Two fermions and an impurity in a one-dimensional trap

Two identical fermions A of mass 6 and an atom B of mass 1 move on a continuous line, each in a harmonic trap with ħ = ω = 1. Pairs repel by gδ(x − x′), with g(AB) = 0.5. E is the lowest level of odd parity of the internal motion, without the centre of mass's ½.

Bounds are rounded outwards (lower ones down, upper ones up). Gaps come from the printed numbers.

In mass-scaled coordinates this is a plane oscillator, where a pair of reduced mass μ makes a δ line of strength γ = g√μ: 0.5√(6/7) = 0.46291 for AB. Each ordering fills a wedge of angle φ, with cos²φ = 3 × (6/7)/6² = 1/14 (74.50°) for AAB and cos²φ = (6/7) × (6/7)/1² = 36/49 (31.00°) for ABA. Free levels are 2, 4, 4, 6, 6, 6, 8, 8, …, and hard cores on all three pairs give 1 + 180°/74.50° in AAB, so 2 ≤ E ≤ 3.417.

In the free state with (0, 1) quanta along and across AA, √π V = 2 × 0.46291 × 13/14 ≈ 0.860, so first order estimates 2 + 0.860/√π = 2.485.

Weinstein weakens each line by letting it act on only n Hermite modes. With G their free resolvent, each negative eigenvalue of 1/γ + G(ε) is a level lifted above ε. Take ε = 2.4 and the mode x exp(−x²/2), which leaves 0.9 for the motion across. On one line G = Γ(−0.2)/2Γ(0.3) = −0.9729. Between lines whose directions differ by θ, √π G = Σⱼ C(2j, j) 4⁻ʲ cos²ʲ⁻¹θ (cos²θ − 2j sin²θ)/(2j + 2 − ε):
AB and the other AB, θ = 180° − 31.00°: −√(36/49) × [−1/0.4 + (5/49)/1.6 − (216/2401)/3.6 − (2430/16807)/5.6 − 0.150/7.6 + …], so the whole series gives G = 1.2362.
On the normalized difference of the AB modes, 1/γ + G = 2.1602 − 0.9729 − 1.2362 ≈ −0.049. Of one free level under 2.4, none can stay, so E ≥ 2.4. At 2.45, 0.250 lifts zero of one, too few.

Rayleigh–Ritz with polynomials in each wedge's polar coordinates gives upper bounds. Gaps are relative to the shift from 2, about 0.409.
n | trial functions | lower | upper | gap | time
1 | 4 | 2.407 | 2.442 | 8.6% | 40 ms
2 | 12 | 2.40838 | 2.40905 | 0.16% | 60 ms
4 | 40 | 2.408484 | 2.408501 | 0.0042% | 70 ms
8 | 84 | 2.4084980 | 2.4085004 | 0.00059% | 80 ms
16 | 180 | 2.40849997 | 2.40850036 | 9.5×10⁻⁵% | 0.18 s
So 2.40849997 ≤ E ≤ 2.40850036.

The same methods enclose the other low levels of this symmetry.
level | free | bounds (lower at n = 8) | all cores hard
second | 4 | [4.150852, 4.150854] | 3 + 180°/74.50° ≈ 5.416 in AAB
third | 4 | [4.381532, 4.381539] | 1 + 360°/74.50° ≈ 5.832 in AAB
fourth | 6 | [6.011945, 6.011946] | 1 + 180°/31.00° ≈ 6.806 in ABA
fifth | 6 | [6.128637, 6.128639] | 5 + 180°/74.50° ≈ 7.416 in AAB
sixth | 6 | [6.360286, 6.360301] | 3 + 360°/74.50° ≈ 7.832 in AAB

Scaling all couplings:
g(AB) | lower at n = 16 | upper
0.05 | 2.0476964 | 2.0476965
0.25 | 2.2227860 | 2.2227862
1 | 2.6856349 | 2.6856365
5 | 3.2469357 | 3.2469413